Ground-state conditions on ⟨ZZ⟩ for the spin-1/2 XYZ model in a field on a five-coordinated hexagonal net, J = (1, 1, 1), η = 0.8, Δ = 0.2, h = 2.5

Spins 1/2 with Pauli matrices X, Y, Z sit on an infinite five-coordinated hexagonal net. Its 3D cell has six sites (A1 to A6), and A1(1,1,0) is A1 shifted by (1,1,0) cells. Each cell's 15 bonds form three symmetry classes:
class 1, J₁ = 1: A1–A1(1,1,0), A2–A2(1,1,0), A3–A3(0,1,0), A4–A4(0,1,0), A5–A5(1,0,0), A6–A6(1,0,0) (making chains)
class 2, J₂ = 1: A1–A2, A1–A2(−1,−1,0), A3–A4, A3–A4(0,1,0), A5–A6, A5–A6(1,0,0) (making chains)
class 3, J₃ = 1: A1–A6(0,0,1), A2–A3, A4–A5 (making dimers)
H = Σ J (XᵢXⱼ + η YᵢYⱼ + Δ ZᵢZⱼ) − h Σ Zᵢ counts each bond once, with η = 0.8, Δ = 0.2 and h = 2.5. Bound z₃, the mean of ⟨ZZ⟩ over the class-3 bonds, from both sides, for every periodic state that has the least energy per site, e.

Bounds and ranges are rounded outwards (lower ends down, upper ends up), and a tiny safety margin can shift even round values. Widths and percentages come from the printed numbers.

Let x₁, x₂, x₃ be the means of ⟨XX⟩ over each class, y₁, y₂, y₃ those of ⟨YY⟩ over each class, z₁, z₂, z₃ those of ⟨ZZ⟩ over each class and m that of ⟨Z⟩ over the sites. Then e = x₁ + x₂ + 0.5 x₃ + 0.8 y₁ + 0.8 y₂ + 0.4 y₃ + 0.2 z₁ + 0.2 z₂ + 0.1 z₃ − 2.5 m. A ground state is stationary, ⟨[H, O]⟩ = 0 for any local O. It is also stable, ⟨P†[H, P]⟩ ≥ 0, as no local operator P can lower its energy (Bratteli–Kishimoto–Robinson). Both conditions are linear in the state, so they survive averaging over symmetries.

Call A1 site 0 and its neighbours A1(1,1,0), A1(−1,−1,0), A2, A2(−1,−1,0), A6(0,0,1) sites 1 to 5. Then
  [H, X₀]/2i = −2.5 Y₀ + 0.2 Y₀Z₁ + 0.2 Y₀Z₂ + 0.2 Y₀Z₃ + 0.2 Y₀Z₄ + 0.2 Y₀Z₅ − 0.8 Z₀Y₁ − 0.8 Z₀Y₂ − 0.8 Z₀Y₃ − 0.8 Z₀Y₄ − 0.8 Z₀Y₅
  [H, Y₀]/2i = 2.5 X₀ − 0.2 X₀Z₁ − 0.2 X₀Z₂ − 0.2 X₀Z₃ − 0.2 X₀Z₄ − 0.2 X₀Z₅ + Z₀X₁ + Z₀X₂ + Z₀X₃ + Z₀X₄ + Z₀X₅
For P = aX₀ + ibY₀, stability reads a²(2.5 m − 0.4 z₁ − 0.4 z₂ − 0.2 z₃ − 1.6 y₁ − 1.6 y₂ − 0.8 y₃) + 2ab(−2.5 + m) + b²(2.5 m − 0.4 z₁ − 0.4 z₂ − 0.2 z₃ − 2x₁ − 2x₂ − x₃) ≥ 0 for all real a and b. In particular a = ±b gives 7m − 0.8 z₁ − 0.8 z₂ − 0.4 z₃ − 1.6 y₁ − 1.6 y₂ − 0.8 y₃ − 2x₁ − 2x₂ − x₃ − 5 ≥ 0 and 3m − 0.8 z₁ − 0.8 z₂ − 0.4 z₃ − 1.6 y₁ − 1.6 y₂ − 0.8 y₃ − 2x₁ − 2x₂ − x₃ + 5 ≥ 0.

Any state bounds e from above. These repeat a unit along the given cell vectors, perhaps with commuting or disjoint gates on top, so that interval arithmetic can evaluate them on the infinite lattice.
optimized unit | repeated by | e ≤
24 unentangled spins | (2,0,0) (0,2,0) (0,0,1) | −2.2812
24 spins with 60 commuting gates exp(−iθSᶻSᶻ), one a bond, in local axes | (2,0,0) (0,2,0) (0,0,1) | −2.3409
one 16-site and one 8-site cluster | (2,0,0) (1,0,−1) (0,2,0) | −2.3154
one 16-site and one 8-site cluster joined by six 4-site gates | (2,0,0) (1,0,−1) (0,2,0) | −2.3388

The matrix ⟨P†Q⟩ over any list of operators is positive semidefinite in every state. A ground state averaged over symmetries keeps its energy, so entries can be equated under translations and 12 point operations, and many vanish or coincide by spin symmetries and time reversal. Optimizing over the remaining entries, or moments, is a semidefinite program, whose dual certificate is verified in interval arithmetic. The list is centred on A1, with 1 included, and reach is the sum of an operator's sites' distances from the centre, in bonds. This positivity uses X, Y, Z to reach 1 (18); H's own bond strings to reach 2 (24); other Pauli strings on bonds to reach 1 (30); products of spins two steps apart to reach 2 (171). Stability uses X, Y, Z to reach 1 (18); bond strings to reach 1 (45). The equations come from those short products O of two listed operators whose commutator needs no new moment. Each row minimizes and maximizes z₃, and also e where no trial energy is assumed.
row | constraints | moments | equations | z₃ | width, of the possible 2 | e | seconds for z₃
1 | positivity, and e at most the unentangled state's | 1433 | 0 | −0.465 to 0.644 | 55% | ≥ −2.4724 | 3
2 | positivity, and e at most the best trial state's | 1433 | 0 | −0.388 to 0.538 | 46% | ≥ −2.4724 | 3
3 | positivity and stationarity, with no trial state | 1433 | 33 | −1.000 to 1.000 | 100% | −2.4721 to 3.3134 | 2
4 | row 3, and stability for P on one site | 1433 | 33 | −0.535 to 0.994 | 76% | −2.4721 to −1.9999 | 4
5 | row 3, and stability for sums of one-site operators | 1433 | 33 | −0.504 to 0.972 | 74% | −2.4721 to −2.0008 | 4
6 | row 5, with bond strings in those sums | 1433 | 33 | −0.415 to 0.921 | 67% | −2.4721 to −2.0062 | 4
7 | row 6 without stationarity | 1433 | 0 | −0.426 to 0.922 | 67% | −2.4724 to −2.0060 | 5
8 | row 6, and e at most the best trial state's | 1433 | 33 | −0.326 to 0.526 | 43% | ≥ −2.4721 | 4
9 | row 8 with longer lists | 3594 | 35 | −0.234 to 0.500 | 37% | ≥ −2.4443 | 61

Row 9 takes X, Y, Z to reach 2 (54); H's own bond strings to reach 3 (66); other Pauli strings on bonds to reach 2 (48); three-spin products to reach 2 (270) for positivity. The trial energy alone (row 2) leaves a window of 0.926, stability and stationarity alone (row 6) leave 1.336, and together (row 8) they leave 0.852. With no wavefunction at all, the conditions prove e ≤ −2.0062, which is weaker than even the unentangled state.

The rows' certificates aren't printed. Row 9 gives the best lower bound on e, and a trial state the best upper one. So −2.4443 ≤ e ≤ −2.3409, which is 0.0597 to 0.1631 below the unentangled state's −2.2812.
The result is −0.234 ≤ z₃ ≤ 0.500, from row 9. The unentangled state has 0.391, and the best trial state has 0.216. Row 8 also bounds other symmetry-averaged means:
mean | proved range
x₁ | −0.694 to −0.078
x₂ | −0.302 to 0.075
x₃ | −0.735 to −0.128
XX on A1–A6(1,0,1) (2 steps apart) | −0.120 to 0.709
XX on A1–A3 (2 steps apart) | −0.132 to 0.329
XX on A1–A1(1,0,0) (3 steps apart) | −0.847 to 0.601

At other fields, row 6 needs no trial state to give:
h | z₃ | e | width of e's range, relative to its lower end
1 | −0.947 to 0.719 | −2.0029 to −0.7999 | 60%
1.5 | −0.835 to 0.733 | −2.1100 to −1.1159 | 47%
2 | −0.651 to 0.759 | −2.2630 to −1.5351 | 32%
3 | −0.068 to 0.994 | −2.7472 to −2.5049 | 8.8%
3.5 | 0.304 to 0.996 | −3.0921 to −3.0050 | 2.8%
4.5 | 0.987 to 0.998 | −4.0082 to −4.0055 | 0.067%